Is the ground state in a magnetic field rotationally symmetric?

(a) A particle in the plane has H = −∇² − BL + B²r²/4 + v, with L its angular momentum, B = 2 and v = r²/4 + 1/r. Let E(m) be its lowest energy with L = m. Without a field the ground state has m = 0. Prove or refute that it still has.
(b) As in (a), with v = 4r² + 1/r.

Bounds are rounded outwards (lower ones down, upper ones up). Differences and percentages come from the rounded numbers as printed.

(a) For ψ = rᵐe^(imθ)f(r) with m ≥ 0, f is a radial function in 2m + 2 dimensions with V = v + B²r²/4 − mB, and E(−m) = E(m) + 2mB.

For m = 1, V = 5r²/4 − 2 + 1/r. The state f = e^(−a²r²/2) has ⟨rⁿ⁺²⟩/⟨rⁿ⟩ = (n + 4)/(2a²) and ⟨r⟩ = 3√π/(4a), and kinetic energy 2a². So ⟨H⟩ = 2a² + 5/(2a²) − 2 + √π·a/2, which has a minimum near a = 1.01, and a = 1 gives E(1) ≤ 2 + 5/2 − 2 + √π/2 = 5/2 + √π/2 < 3.39.

For m = 0, V = 5r²/4 + 1/r. For real W(r), integrating ‖ψ′ + Wψ‖² by parts gives H = A†A + U, with A = d/dr + W and U = V + div W − W², where div W = W′ + W/r (it is enough to treat ψ that vanish near r = 0). As A†A ≥ 0, E(0) ≥ inf U, and a number lies under U if the difference can be written with no negative term. With W = br + a, U = (5/4 − b²)r² − 2abr + 2b − a² + (a + 1)/r, and inf U is largest near a = −0.378 and b = 1.12. For W = 11r/10 − 2/5,
  div W = 11/5 − 2/(5r) and W² = 121r²/100 − 22r/25 + 4/25
  U = r²/25 + 22r/25 + 51/25 + 3/(5r)
  r(U − 7/2) = r³/25 + 22r²/25 − 73r/50 + 3/5 = (1/25)r(r − 2/3)² + (14/15)(r − 19/24)² + 13/864 ≥ 0
so E(0) ≥ 7/2 = 3.5.

So the claim is false. Uncertified, the levels for m = 0 to 3 are 3.831, 3.378, 3.400 and 3.525. The proved E(0) − E(1) ≥ 3.5 − 3.39 = 0.11 is 24% of the numerical difference.

(b) For m = 0, V = 5r² + 1/r. The state ψ = e^(−a²r²/2) has ⟨rⁿ⁺²⟩/⟨rⁿ⟩ = (n + 2)/(2a²) and ⟨r⟩ = √π/(2a), and kinetic energy a². So ⟨H⟩ = a² + 5/a² + √π·a, which has a minimum near a = 1.31, and a = 4/3 gives E(0) ≤ 16/9 + 45/16 + 4√π/3 = 661/144 + 4√π/3 < 6.96.

For m = 1, V = 5r² − 2 + 1/r. For real W(r), integrating ‖f′ + Wf‖² by parts gives H = A†A + U, with A = d/dr + W and U = V + div W − W², where div W = W′ + 3W/r (it is enough to treat f that vanish near r = 0). As A†A ≥ 0, E(1) ≥ inf U, and a number lies under U if the difference can be written with no negative term. With W = ar, U = (5 − a²)r² + 4a − 2 + 1/r, and inf U is largest near a = 2.11. For W = 2r,
  div W = 8 and W² = 4r²
  U = r² + 6 + 1/r
  r(U − 63/8) = r³ − 15r/8 + 1 = r(r − 3/4)² + (3/2)(r − 13/16)² + 5/512 ≥ 0
so E(1) ≥ 63/8 > 7.87.

With the same W, each further unit of m adds 2W/r − B = 2 to U. So the bound holds for every m ≥ 1, and the claim is true here.

Uncertified, the levels for m = 0 to 2 are 6.826, 8.238 and 10.399. The proved E(1) − E(0) ≥ 7.87 − 6.96 = 0.91 is 64% of the numerical difference.